Casimir bounds for Mn₆ as a triangle with a dangling site on each vertex

All 6 sites are Mn²⁺ (s = 5/2). H = Σ J Sᵢ·Sⱼ over 6 bonds (model values, cm⁻¹):
J = 6 on 1–2, 1–3, 2–3
J = 1 on 1–4, 2–5, 3–6
Bound E₀, the lowest of its 46,656 energies, by splitting H into solvable pieces.

Bounds are rounded outwards (lower ones down, upper ones up). Gaps, the slack and its shares come from the printed numbers.

If H is a sum of pieces, E₀ is at least the sum of their lowest eigenvalues. S(A) sums the spins on the sites A, so S(A)² = Σ s(s+1) + 2Σ Sᵢ·Sⱼ. Two such spins of sizes a and b, coupled to c (written a ⊗ b → c), have S(A)·S(B) = [c(c+1) − a(a+1) − b(b+1)]/2. Images are under the 6 symmetries generated by (2 3)(5 6) and (1 2)(4 5).

Minimizing each bond, E₀ ≥ −3×6×(5/2)×(5/2 + 1) − 3×(5/2)×(5/2 + 1) = −183.75. That would need S₁·S(2,3,4) = −3×8.75 = −26.25, below its minimum −21.25.

A star is a site with some of its neighbours. A linear program shares the couplings among stars:
  S₁·S(2,3,4) ≥ −(5/2)×(15/2 + 1) = −21.25; likewise S₂·S(1,3,5) and S₃·S(1,2,6)
  2 S₁·S(2,3) ≥ −2×(5/2)×(5 + 1) = −30; likewise S₂·S(1,3) and S₃·S(1,2)
Pairs in several pieces get their full J: 2×2 + 2×1 = 6 on 1–2 (and pairs equivalent by symmetry). So E₀ ≥ −3×21.25 − 3×30 = −153.75. No weights do better: ⟨Sᵢ·Sⱼ⟩ = −7.5 on 1–2, 1–3, 2–3; −6.25 on 1–4, 2–5, 3–6 obeys all such inequalities at this energy. But it makes S(1,2,3)² = 26.25 + 2×(−3×7.5) = −18.75, below its minimum 0.75.

Adding triangles:
  3 S(1,2,3)² ≥ 3×(1/2)×(3/2) = 2.25
  S₁·S₄ ≥ −(5/2)×(5/2 + 1) = −8.75; likewise S₂·S₅ and S₃·S₆
Subtract the squares' s(s+1) terms, 9×8.75 = 78.75. So E₀ ≥ 2.25 − 3×8.75 − 78.75 = −102.75.

S(A)², S(B)² and S(A)·S(B) commute, so mixed pieces are solvable too, bonded or not:
  S₁·S(2,3,4) + (5/22) S(2,3,4)² is least at 5/2 ⊗ 11/2 → 3: (−65/4) + (5/22)×(143/4) = −65/8 [3 images]
  (19/12) S(1,2,3)² ≥ (19/12)×(1/2)×(3/2) = 19/16
  −(5/11) S₄·S(2,3) + (25/132) S(2,3)² is least at 5/2 ⊗ 3 → 11/2: −(5/11)×(15/2) + (25/132)×12 = −25/22 [3 images]
Pairs in several pieces get their full J: 19/6 + 2×1 + 5/11 + 25/66 = 6 on 1–2; 5/11 − 5/11 = 0 on 1–5 (and pairs equivalent by symmetry). Subtract the squares' s(s+1) terms, (349/44)×(35/4) = 12215/176. So E₀ ≥ −3×65/8 + 19/16 − 3×25/22 − 12215/176 = −96.

Any state's mean energy bounds E₀ from above. A collinear state with 2, 3, 4 down frustrates 2–3 and gives −2×37.5 − 3×6.25 + 37.5 = −56.25. In a coupled state Sᵢ acts as gᵢS(A) (projection theorem), with g = 1 at first. Joining A to B adds the energy K times the product S(A)·S(B), where K = Σ J gᵢgⱼ over the bonds between them:
  Align S(1,5) to 5: g = 1/2.
  S(1,5) with S₄, 5 ⊗ 5/2 → 5/2: product (8.75 − 30 − 8.75)/2 = −15, K = 1×(1/2) = 0.5, energy −7.5; g scales by (30 − 15)/8.75 = 12/7 and −5/7.
  S(1,4,5) with S₂, 5/2 ⊗ 5/2 → 2: product (6 − 8.75 − 8.75)/2 = −5.75, K = 6×(6/7) + 1×(6/7) = 6, energy −34.5; g scales by 1/2 and 1/2.
  S(1,2,4,5) with S₃, 2 ⊗ 5/2 → 1/2: product (0.75 − 6 − 8.75)/2 = −7, K = 6×(3/7) + 6×(1/2) = 39/7, energy −39; g scales by (6 − 7)/0.75 = −4/3 and 7/3.
  S(1…5) with S₆, 1/2 ⊗ 5/2 → 2: product (6 − 0.75 − 8.75)/2 = −1.75, K = 1×(7/3) = 7/3, energy −49/12.
So E₀ ≤ −7.5 − 34.5 − 39 − 49/12 = −1021/12, with S = 2.

method | certified E₀ | relative gap to −92.274
6 bonds | ≥ −183.750 | 99.1%
+ 12 stars | ≥ −153.750 | 67%
+ 1 triangle | ≥ −102.750 | 11%
7 pieces as above | ≥ −96.000 | 4.0%
SDP, ⟨O†O⟩ ≥ 0 for O linear in the spins (4 moments, <0.1 s) | ≥ −105.001 | 14%
SDP, O quadratic (30 moments, <0.1 s) | ≥ −94.216 | 2.1%
collinear | ≤ −56.250 | 39%
coupled | ≤ −85.083 | 7.8%
diagonalization (blocks ≤ 609, 0.3 s) | −92.275 to −92.274 | 0

Uncertified ⟨Sᵢ·Sⱼ⟩, averaged over images, in the ground state (coupled state in brackets): −4.05 (−3.81) on 1–2, −6.49 (−5.50) on 1–4. The last split's slack, −92.274 + 96 = 3.726, divides among its pieces by how far their means in that state (from unrounded correlations) exceed their minima:
piece | mean | minimum | share with images
(19/12) S(1,2,3)² | 3.13 | 1.1875 | 52%
S₁·S(2,3,4) + (5/22) S(2,3,4)² | −7.80 | −8.125 | 26%
−(5/11) S₄·S(2,3) + (25/132) S(2,3)² | −0.866 | −25/22 | 22%

Diagonalization finds S = 0 for the ground state, not the coupled state's 2. It puts other total spins, led by 1, above −91.905, so at least 0.369 cm⁻¹ higher.